Is there a gap in a qutrit chain with the moves 01 ↔ 10 and 02 ↔ 11 ↔ 20?

Each site of an infinite chain has the states |0⟩, |1⟩, |2⟩, and H = Σhᵢ, where hᵢ acts on 2 consecutive sites as P₁ + 2P₂, with orthogonal projectors on
P₁: |01⟩ − 2|10⟩
P₂: |02⟩ − |11⟩ + 2|20⟩
Bound Δ, the infimum of the positive spectrum over all finite defects and domain walls between zero-energy states.

All bounds are rounded outwards (lower ones down, upper ones up). The percentage width comes from the printed bounds, as does the percentage after “at least”, which is rounded down.

The moves conserve the count N(1) + 2N(2). Up to period 3, the repeating patterns on which no term acts are 0, 2, 12 and 122.

Upper bounds. H maps a finite defect in such patterns only to other shapes and positions of it, and any positive level among these is at least Δ (z is the Bloch phase per step, tried at ±1). A search of hundreds of defects for low levels gave these examples:
- …222 0 222… and …222 11 222… form a closed class, which travels in steps of 1. On it 3H = [[5+2z+2z⁻¹,−2−z⁻¹], [−2−z,1]]. At z = −1 there is 1 zero mode, and the next level is 2/3.
- …000 1 000… only hops, in steps of 1. On it 5H = 5 − 2z − 2z⁻¹. At z = 1 this is 1/5.

On 3 sites, h₁+h₂ splits the strings on which it acts into connected classes:
001 010 100: [[1,−2,0], [−2,5,−2], [0,−2,4]]/5, eigenvalues 0, 3/5, 7/5
002 011 020 101 110 200: [[5,−5,10,0,0,0], [−5,8,−10,−6,0,0], [10,−10,25,0,−5,10], [0,−6,0,15,−6,0], [0,0,−5,−6,17,−10], [0,0,10,0,−10,20]]/15, characteristic polynomial x²(225x⁴ − 1350x³ + 2714x² − 2131x + 510), eigenvalues 0 (×2), 0.421, 1.26, 1.54, 2.79
012 021 102 111 120 201 210: [[3,0,−6,0,0,0,0], [0,5,0,−5,0,10,0], [−6,0,17,−5,10,0,0], [0,−5,−5,10,−10,−10,0], [0,0,10,−10,20,0,0], [0,10,0,−10,0,23,−6], [0,0,0,0,0,−6,12]]/15, characteristic polynomial x³(15x² − 40x + 21)(15x² − 50x + 31), eigenvalues 0 (×3), (20 − √85)/15, (25 − 4√10)/15, (20 + √85)/15, (25 + 4√10)/15
022 112 202 211 220: [[1,−1,2,0,0], [−1,1,−2,0,0], [2,−2,5,−1,2], [0,0,−1,1,−2], [0,0,2,−2,4]]/3, eigenvalues 0 (×3), 4/3, 8/3

A short certificate, checked exactly, is M = 0.24{h₁,h₂} + 0.43{h₂,h₃} + 0.33{h₃,h₄} + 0.5{h₁,h₃} + 0.5{h₂,h₄} + {h₁,h₄} + ΣᵢΣ_P aᵢ(P) g(P) Pᵢ ≥ 0, where h = Σg(P) P:
projector | g | a₁, a₂, a₃, a₄ | g − Σa
P₁ | 1 | 0.1, 0.32, 0.35, 0.18 | 0.05
P₂ | 2 | 0.27, 0.63, 0.7, 0.35 | 0.05
The anticommutators have total weight 1 at each distance up to 3, as in H², and farther terms commute and have products ≥ 0. So the translates of M add up to at most H² − 0.05H, and Δ ≥ 0.05.

Lower bounds. Let εₘ be the least nonzero level of m consecutive terms with open ends. Terms more than 1 apart commute, so their products are ≥ 0, and ‖h‖ ≤ 2. Squaring the block and adding its translates, as Knabe did, then gives Δ ≥ (mεₘ − 2)/(m − 1), which no length below makes positive. More flexibly, a semidefinite program makes Σᵢⱼhᵢhⱼ/(m − |i − j|) − γΣhᵢ/m + Y⊗1 − 1⊗Y ≥ 0 on the block, where Y acts on the excited states of m − 1 terms, within each class of strings that they connect. Over all translates Y cancels and only distant products are missing, so H² ≥ γH and Δ ≥ γ.
m | largest matrix | εₘ ≥ | in the class of | unknowns in Y | γ | seconds
2 | 7 | 0.4214 | 002 | 2 | fails (≈ −0.38) | 0.01
3 | 19 | 0.2890 | 0012 | 26 | 0.0869 | 0.05
4 | 51 | 0.2394 | 00022 | 289 | 0.161 | 0.2
5 | 141 | 0.2156 | 000122 | 2952 | 0.171 | 8

What mattered at m = 4. Each version of that inequality is limited by a worst block state (uncertified), whose products at distance 0, 1, … add up to about the best γ, in units of its energy. With Y = 0 it has 19, 44, 28, 9% of its energy on successive terms, whereas Y forces equal shares.
version | % of its energy in the leading parts of h | products by distance | γ
Y = 0 | P₁: 69, P₂: 31 | 1.311, −1.391, 0.020, 0.0004 | none
no products beyond distance 1 | P₁: 62, P₂: 38 | 1.377, −1.382 | none
full | P₁: 81, P₂: 19 | 1.187, −1.064, 0.038, 0.0004 | 0.161

So 0.171 ≤ Δ ≤ 1/5, a width of 15% of the upper bound. The level ε₅ exceeds Δ by at least 7.8%.